Bose–Hubbard model on the honeycomb lattice at filling 3/2

Each site of the infinite honeycomb lattice holds any number of bosons, n = b†b. A site has 3 neighbours.
H = −Σ_⟨ij⟩ K_ij + Σ u_i, with K_ij = b_i†b_j + h.c. and u = 6n(n − 1).
Bound e, the lowest energy per site at mean density ⟨n⟩ = 3/2.

Bounds and percentage ranges are rounded outwards (lower ends down, upper ends up). Gaps and other percentages come from the printed numbers.

Anderson's bound writes H as a sum of overlapping cluster Hamiltonians h, each at least its lowest level. A chemical potential handles the density: replacing u by v = u − 8n shifts e by −12. Each h conserves N = Σ n, so small N can be diagonalized (levels at or near the minimum are rounded down, to certified floors). For the tail of large N, h is bounded by a sum of one-site floors, since ±K_ij ≤ n_i + n_j.
A bond has h = −K₁₂ + (1/3)(v₁ + v₂). On |2, 1⟩, |3, 0⟩ (symmetrized) it is [−6, −√3; −√3, 4]. For N = 0…4 the lowest levels are 0, −3.667, −6.162, −6.2916, −4.723. For whole n the floor is 2n² − (17/3)n ≥ 5n − 14 on each end, so h ≥ 5N − 28, which is at least −3 from N = 5 on. So e ≥ 12 + 3/2 × (−6.2916) ≥ 2.562.

For the star of bonds around a site, let h be 0.61u − 6.38n at the centre, plus the mean of 0.39u − 3.31n − 1.5K over its 3 neighbours. For N = 0…9 the lowest levels are 0, −6.518, −8.249, −9.662, −10.772, −11.314, −11.3317, −10.941, −10.084, −8.675. For whole n the floor is 3.66n² − 11.54n ≥ 2n − 12.44 on the centre and 0.78n² − (143/60)n ≥ 2n − 6.13 on each of 3 tips, so h ≥ 2N − 30.83, which is at least −10.83 from N = 10 on. The stars add up to H with u replaced by u − 9.69n, so e ≥ 14.535 − 11.3317 ≥ 3.203.

Trial states bound e from above. The best Gutzwiller product of one-site states that was found has probabilities P(0), P(1), … ≈ 0.019, 0.498, 0.447, 0.035, 0.001, <0.001, … with |⟨b⟩| = 0.99. From its unrounded amplitudes, on-site energy 6.671 and hopping −2.946 give e ≤ 3.725. Products of clusters of 2 sites, holding 1/3 of the bonds, give 3.668. Those of 4 sites, holding 1/2 of the bonds, give 3.635.

In the table, a cluster's bonds first have equal weights within a class, each with its share of its ends. Then each u, n and bond gets its own weight. The chemical potential is optimized for every entry. Sectors up to the listed N are certified one by one, on symmetric states, which hold the lowest level by Perron–Frobenius. A double star is a bond and every bond that touches it. Gaps from the reweighted bounds to 3.635 are relative to T = 3.01, the size of the hopping energy in the cluster product.
clusters | sites | N ≤ | states in the largest sector | e ≥ (equal) | e ≥ (reweighted) | gap | seconds
bonds | 2 | 24 | 13 | 2.562 | 2.562 | 36% | 0.05
stars | 4 | 10 | 67 | 3.190 | 3.203 | 14% | 0.1
double stars | 6 | 15 | 2508 | 3.293 | 3.331 | 10% | 0.6
hexagons | 6 | 15 | 1353 | 3.262 | 3.262 | 12% | 0.3

Once averaged over the lattice's symmetries, a state has the same ⟨n⟩, ⟨u⟩ and ⟨K⟩ throughout each class, and reweighting exploits that. The optimum of the equally weighted double stars has these uncertified averages:
part | averages | its best share of the class's u or K
α: 2 sites of degree 3 | ⟨n⟩ = 1.50, ⟨u⟩ = 6.64 | 0.75
β: 4 sites of degree 1 | ⟨n⟩ = 1.50, ⟨u⟩ = 6.46 | 0.25
1 bond α–α | ⟨K⟩ = 2.00 | 0.35
4 bonds α–β | ⟨K⟩ = 2.23 | 0.65
After reweighting, ⟨u⟩ = 6.57 on sites and ⟨K⟩ = 2.16 on bonds. Leaving the weights of n, of u or of the bonds unoptimized gives 3.315, 3.308 or 3.300. With all weights free, also making equivalent sites agree on every P(n) up to n = 5 adds nothing visible. At the reweighted optimum (3.331) the 6-site cluster has N = 9, and P(n) ≈ 0.018, 0.493, 0.460, 0.029, <0.001, … on a site of degree 3, against 0.019, 0.497, 0.451, 0.033, <0.001, … in the cluster product. Thus 3.331 ≤ e ≤ 3.635, and the Gutzwiller bound is too high by 2.9% to 14% of T.

With the hopping scaled by s, using reweighted double stars:
s | e ≥ | Gutzwiller e ≤ | its largest |⟨b⟩|
1/4 | 5.467 | 5.576 | 0.80
1/2 | 4.831 | 5.050 | 0.88
3/4 | 4.113 | 4.427 | 0.94
5/4 | 2.498 | 2.959 | 1.03
3/2 | 1.623 | 2.141 | 1.06
2 | −0.220 | 0.389 | 1.10
As e is concave in s, the true hopping energy at s = 1 is at least (−0.22 − 3.635)/1 = −3.855 and at most (3.635 − 5.467)/0.75 < −2.442.